The monomer–dimer gas on a two-dimensional net with coordination 2 and 5

The infinite net has sites A, B and C in each cell (r₁,r₂). The bonds are A–A(1,0), A–B, A–B(1,0), A–C(0,−1), B–B(1,0), B–C and their translates, where a bare letter means cell 0. Dimers cover bonds, no two sharing a site, with activity z = 1. Bound the pressure p = lim (ln Z)/N per site.

Bounds are rounded outwards (lower ones down, upper ones up). Gaps and percentages come from the printed numbers.

By Heilmann–Lieb the matching polynomial's roots are real, with squares x ≤ 4(5 − 1) = 16. So p is the mean of g(x) = ½ ln(1 + x), whose derivatives alternate in sign. By Godsil, ⟨xᵏ⟩ counts closed walks of length 2k on the tree of self-avoiding paths.

From A or B, the paths of 1, 2, … steps number 5, 17, 50, 144, 418, and the closed walks of 2, 4, … steps 5, 5² + 4×4 + 1 = 42, 5³ + 2×5×17 + 4×4² + 1² + 50 = 410, then 4286 and 46560.
From C, the paths of 1, 2, … steps number 2, 8, 32, 92, 256, and the closed walks of 2, 4, … steps 2, 2² + 2×4 = 12, 2³ + 2×2×8 + 2×4² + 32 = 104, then 1036 and 11012.
With two rings of 3 bonds per cell, the mean first departs from that on the tree of all non-reversing paths at k = 3: 312 − 6×2/3 = 308.

For k = 0, 1, …, the moments mₖ = ⟨xᵏ⟩ begin 1, 4, 32, 308, 9608/3, 104132/3, 386040, 13111012/3. The means of (16 − x)xᵏ begin 12, 32, 204, 5176/3, 16532, 507992/3.

A Gauss, Radau or Lobatto rule replaces the spectrum by a few weighted nodes with the same moments up to order K, fixing none, one or both ends of x's range as nodes. The others are the roots of a polynomial that is orthogonal under the weight which vanishes at those ends. The rule integrates a Hermite interpolant of g, whose remainder has one sign, so rules with a node at 0 give lower bounds and the others upper bounds.
K = 1: Lobatto gives (3/4) g(0) + (1/4) g(16), so p ≥ 0.354.
   Gauss gives g(4), so p ≤ 0.805.
K = 2: Radau gives (1/2) g(0) + (1/2) g(8), so p ≥ 0.549.
   Radau gives (9/10) g(8/3) + (1/10) g(16) ≈ 0.585 + 0.142, so p ≤ 0.727.
K = 3: Lobatto gives (89/204) g(0) + 0.5215 g(51/8) + (13/308) g(16) ≈ 0 + 0.5210 + 0.0598, so p ≥ 0.580.
   Gauss, from the roots of 4x² − 45x + 52, gives 0.6882 g((45 − √1193)/8) + 0.3118 g((45 + √1193)/8) ≈ 0.288 + 0.373, so p ≤ 0.661.
K = 4: Radau, from the roots of 39x² − 554x + 1429, gives (461/1429) g(0) + 0.4479 g(3.387) + 0.2295 g(10.82) ≈ 0 + 0.331 + 0.283, so p ≥ 0.614.
   Radau, from the roots of 267x² − 2658x + 2549, gives 0.64007 g(1.075) + 0.34368 g(8.880) + 0.016248 g(16) ≈ 0.234 + 0.394 + 0.023, so p ≤ 0.651.
K = 5: Lobatto, from the roots of 7647x² − 99594x + 222611, gives 0.2932 g(0) + 0.44105 g(2.866) + 0.25949 g(10.16) + 0.0062541 g(16) ≈ 0 + 0.298 + 0.313 + 0.009, so p ≥ 0.620.
   Gauss, from the roots of 1383x³ − 24162x² + 101483x − 58712, gives 0.5259 g(0.6863) + 0.2951 g(5.465) + 0.1790 g(11.32) ≈ 0.1374 + 0.2754 + 0.2248, so p ≤ 0.638.
K = 6: Radau, from the roots of 22017x³ − 452769x² + 2583183x − 3430529, gives 0.2347 g(0) + 0.40008 g(1.9054) + 0.21956 g(7.0345) + 0.14566 g(11.625) ≈ 0 + 0.21336 + 0.22875 + 0.18467, so p ≥ 0.6267.
   Radau, from the roots of 391617x³ − 6375495x² + 24094035x − 12173167, gives 0.49339 g(0.5957) + 0.29896 g(4.790) + 0.20532 g(10.89) + 0.0023320 g(16) ≈ 0.1153 + 0.2625 + 0.2542 + 0.0033, so p ≤ 0.6353.

Gaps are relative to the last row's midpoint, p ≈ 0.631, and some odd K are skipped.
K | p ≥ | p ≤ | gap/p
6 | 0.6267 | 0.6353 | 1.4%
7 | 0.6280 | 0.6324 | 0.70%
8 | 0.6295 | 0.6318 | 0.36%
10 | 0.63030 | 0.63091 | 0.097%
12 | 0.63049 | 0.63066 | 0.027%
14 | 0.630542 | 0.630591 | 0.0078%
These rules and 14 exact moments took 0.8 s. The Mayer series begins 2 − 8 + 154/3 − 1201/3 ≈ −355.0, with growing terms. Over a range of z, K = 8 gives:
z | p ≥ | p ≤
1/4 | 0.288635 | 0.288655
1/2 | 0.43975 | 0.44006
1 | 0.6295 | 0.6318
2 | 0.8525 | 0.8622
4 | 1.100 | 1.128
10 | 1.450 | 1.523

The covered share of the sites is ρ = ⟨zx/(1 + zx)⟩. Its derivatives in x alternate too, and the rules without the top node are Padé approximants. These are the first few.
ρ ≤ 4z/(1 + 4z) = 0.8000
ρ ≥ 4z/(1 + 8z) ≥ 0.4444
ρ ≤ (16z + 52z²)/(4 + 45z + 52z²) ≤ 0.6733
ρ ≥ (156z + 968z²)/(39 + 554z + 1429z²) ≥ 0.5558
ρ ≤ (5532z + 52392z² + 58712z³)/(1383 + 24162z + 101483z² + 58712z³) ≤ 0.6280
K = 14 gives 0.60394 ≤ ρ ≤ 0.60434. The Bethe approximation, which ignores rings, gives p ≈ 0.6317, and that lies 0.18% of p above the upper bound.